Rabi model: lowest level of a sector

A doublet (σz = ±1, σ₊ = σ₋† = |↑⟩⟨↓|) couples to an untruncated oscillator a. In units of a's quantum,
H = a†a + σz + (a + a†)(σ₊ + σ₋).
Enclose the lowest energy E among the states that H connects to |0,↑⟩ (no quanta).

Bounds, which may include a small safety margin, are rounded outwards (lower ones down, upper ones up). Gaps, misses and percentage errors come from the printed numbers.

aσ₋ annihilates |0,↑⟩, and a†σ₋ and a†σ₊ alternately generate |0,↑⟩, |1,↓⟩, |2,↑⟩, |3,↓⟩, |4,↑⟩, …. In this chain d(n) = ⟨n|H|n⟩ and β(n) = ⟨n−1|H|n⟩², counting sites from 0.
|2j,↑⟩: d(2j) = 2j + 1, β(2j) = 2j.
|2j+1,↓⟩: d(2j+1) = (2j+1) − 1 = 2j, β(2j+1) = 2j+1.
Thus d = 1, 0, 3, 2, 5, 4, 7, 6, … and β = 0, 1, 2, 3, 4, 5, 6, 7, ….

For any weight q > 0, a link can lower the energy by at most qψ(n)² + (β/q)ψ(n−1)², by a completed square. So H ≥ diag R, with R(n) = d(n) − q(n) − β(n+1)/q(n+1) and q(0) = 0. The weights q(2j) = 2j and q(2j+1) = 0.4(2j+1) give
R(2j) = 2j + 1 − 2j − 2.5 = −1.5,
R(2j+1) = 2j − 0.4(2j+1) − 1 = 1.2j − 1.4.
So R = −1.5, −1.4, −1.5, −0.2, −1.5, … and E ≥ R(0) = −1.5.

Now keep sites 0 to 7 exact. For the tail, q(2j) = 0.625(2j) and q(2j+1) = 0.625(2j+1) give
R(2j) = 2j + 1 − 0.625(2j) − 1.6 = 0.75j − 0.6,
R(2j+1) = 2j − 0.625(2j+1) − 1.6 = 0.75j − 2.225.
Beyond site 7, R(n) ≥ R(9) = 0.775 ≥ x = −1.158, so there the pivots of H − x, eliminated inwards by p(n) = d(n) − x − β(n+1)/p(n+1), are at least q(n). From q(8) = 5, rounding down:
p(7): 7.158 − 8/5 → 5.558
p(6): 8.158 − 7/5.558 → 6.898
p(5): 5.158 − 6/6.898 → 4.288
p(4): 6.158 − 5/4.288 → 4.991
p(3): 3.158 − 4/4.991 → 2.356
p(2): 4.158 − 3/2.356 → 2.884
p(1): 1.158 − 2/2.884 → 0.464
p(0): 2.158 − 1/0.464 → 0.002
All are positive, so E ≥ −1.158. The state ψ = (23, −50, 25, −18, 7, −4, 1) has Σψ² = 4044 and Σdψ² = 529 + 1875 + 648 + 245 + 64 + 7 = 3368, and the links subtract 2(1150√1 + 1250√2 + 450√3 + 126√4 + 28√5 + 4√6) ≥ 8043.1, so ⟨H⟩ ≤ (3368 − 8043.1)/4044 ≤ −1.156.

The coupling lowers the level by S = d(1) − E ≈ 1.16. Each row is a separate certificate, whose pivots keep more digits than the worked ones.
last site kept | lower (pivots) | upper (chain cut there) | gap/S | time
1 | −1.95 | −0.61 | 1.2 | 2 ms
2 | −1.48 (tail) | −0.99 | 0.42 | 2 ms
4 | −1.164 | −1.145 | 0.016 | 2 ms
6 | −1.15731 | −1.15669 | 5.3e-4 | 3 ms
9 | −1.1570839 | −1.1570823 | 1.4e-6 | 3 ms
11 | −1.157083133 | −1.157083119 | 1.2e-8 | 3 ms
(tail): set by the least R further out.

The bound −1.5 misses by 30% of S, of which 51% is ⟨R⟩ − R(0) and 49% the dropped squares. Uncertified, ⟨a†a⟩ ≈ 1.23 and ⟨σz⟩ ≈ −0.409.

Second-order perturbation theory about site 1 gives 0 − 1/1 − 2/3 ≈ −1.667, which is too low by 44% of S. Without the even links (rotating-wave approximation) the lowest level is in the pair |0,↑⟩, |1,↓⟩, at 0.5 − √(0.5² + 1) ≈ −0.6180, which is too high by 46% of S.

With the couplings scaled by λ, new round weights, and the miss and S taken from each row's upper bound:
λ | bound from the least R | E | its miss/S
0.25 | −0.1250 | [−0.0985, −0.0984] | 27%
0.5 | −0.4500 | [−0.3515, −0.3514] | 28%
1.5 | −2.850 | [−2.364, −2.363] | 21%
2 | −4.800 | [−4.067, −4.066] | 18%
3 | −9.900 | [−9.029, −9.028] | 9.7%